Bose–Bose mixture on the square lattice at filling 1/4 + 1/4

Each site of the infinite square lattice holds any number of bosons a and b, with n = n_a + n_b. A site has 4 neighbours.
H = −Σ_⟨ij⟩ K_ij + Σ u_i, with K_ij = a_i†a_j + ½b_i†b_j + h.c. and u = (3/2)n_a(n_a − 1) + (3/2)n_b(n_b − 1) + (3/2)n_a n_b.
Bound e, the lowest energy per site at mean density ⟨n_a⟩ = 1/4 and ⟨n_b⟩ = 1/4.

Bounds and percentage ranges are rounded outwards (lower ends down, upper ends up), and the tail's coefficients down. Gaps and other percentages come from the printed numbers.

Anderson's bound writes H as a sum of overlapping cluster Hamiltonians h, each at least its lowest level. A chemical potential handles the density: replacing u by v = u + 3.3n_a + 1.3n_b shifts e by 1.15. Each h conserves N = Σ n, so small N can be diagonalized (levels at or near the minimum are rounded down, to certified floors). For the tail of large N, h is bounded by a sum of one-site floors, since K_ij ≤ κ_i + κ_j with κ = n_a + ½n_b, and minimizing over the composition gives u ≥ (9/8)n² − (3/2)n. Of the coefficients of n_a and n_b, the lower is used for n.
A bond has h = −K₁₂ + ¼(v₁ + v₂). On |a, b⟩, |ab, 0⟩ (symmetrized) it is [1.15, −3/2; −3/2, 1.525]. For N = 0…3 the lowest levels, with their (N_a, N_b), are 0, −0.1751 (1, 0), −0.1742 (1, 1), 0.144 (1, 2). For whole n the floor is 0.28125n² − 0.55n ≥ 0.3n − 0.575 on each end, so h ≥ 0.3N − 1.15, which is at least 0.05 from N = 4 on. So e ≥ −1.15 + 2 × (−0.1751) ≥ −1.501.

For the star of bonds around a site, let h be 0.54u + 1.68n_a + 0.7n_b at the centre, plus the mean of 0.46u + 1.58n_a + 0.64n_b − 2K over its 4 neighbours. For N = 0…5 the lowest levels, with their (N_a, N_b), are 0, −0.151 (1, 0), −0.2302 (1, 1), −0.2301 (1, 2), −0.185 (2, 2), −0.072 (2, 3), and none is below 0.100 from there to N = 10. For whole n the floor is 0.6075n² − 1.13n ≥ 0.3n − 0.8225 on the centre and 0.12937n² − 0.2775n ≥ 0.3n − 0.63752 on each of 4 tips, so h ≥ 0.3N − 3.37258, which is at least −0.0726 from N = 11 on. The stars add up to H with u replaced by u + 3.26n_a + 1.34n_b, so e ≥ −1.15 − 0.2302 ≥ −1.381.

Trial states bound e from above. The best Gutzwiller product of one-site states that was found has probabilities P(0), P(1), … ≈ 0.569, 0.366, 0.061, 0.004, <0.001, … with |⟨a⟩| = 0.49 and |⟨b⟩| = 0.49. From its unrounded amplitudes, on-site energy 0.1544 and hopping −1.4496 give e ≤ −1.295. Products of clusters of 2 sites, holding 1/4 of the bonds, give −1.297. Those of 3 sites, holding 1/3 of the bonds, give −1.298.

In the table, a cluster's bonds first have equal weights within a class, each with its share of its ends. Then each u, n_a, n_b and bond gets its own weight. The chemical potential is optimized for every entry. Sectors up to the listed N are certified one by one, on symmetric states, which hold the lowest level by Perron–Frobenius. Gaps from the reweighted bounds to −1.298 are relative to T = 1.45, the size of the hopping energy in the cluster product.
clusters | sites | N ≤ | states in the largest sector | e ≥ (equal) | e ≥ (reweighted) | gap | seconds
bonds | 2 | 18 | 50 | −1.501 | −1.501 | 14% | 0.5
pairs of adjacent bonds | 3 | 7 | 78 | −1.427 | −1.427 | 8.9% | 0.2
4-rings | 4 | 8 | 177 | −1.420 | −1.420 | 8.4% | 0.2
stars | 5 | 10 | 983 | −1.382 | −1.380 | 5.7% | 1

Once averaged over the lattice's symmetries, a state has the same ⟨n⟩, ⟨u⟩ and ⟨K⟩ throughout each class, and reweighting exploits that. The optimum of the equally weighted stars has these uncertified averages:
part | averages | its best share of the class's u or K
α: 1 site of degree 4 | ⟨n⟩ = 0.52, ⟨u⟩ = 0.105 | 0.54
β: 4 sites of degree 1 | ⟨n⟩ = 0.48, ⟨u⟩ = 0.086 | 0.46
4 bonds α–β | ⟨K⟩ = 0.74 | 1.00
After reweighting, ⟨u⟩ = 0.097 on sites and ⟨K⟩ = 0.74 on bonds. Leaving the weights of n or of u unoptimized gives −1.381 or −1.381. With all weights free, also making equivalent sites agree on every P(n) up to n = 4 adds nothing visible. At the reweighted optimum (−1.380) the 5-site cluster has N = 2 and 3 with weights 0.50 and 0.50, and P(n) ≈ 0.554, 0.393, 0.052, 0.001, <0.001, … on a site of degree 4, against 0.568, 0.368, 0.060, 0.004, <0.001, … in the cluster product. Thus −1.380 ≤ e ≤ −1.298, and the Gutzwiller bound is too high by 0.20% to 5.9% of T.

With the hopping scaled by s, using reweighted stars:
s | e ≥ | Gutzwiller e ≤
1/4 | −0.299 | −0.255
1/2 | −0.650 | −0.584
3/4 | −1.013 | −0.935
5/4 | −1.751 | −1.659
3/2 | −2.122 | −2.026
2 | −2.867 | −2.765
As e is concave in s, the true hopping energy at s = 1 is at least (−2.867 + 1.298)/1 = −1.569 and at most (−1.298 + 0.299)/0.75 = −1.332.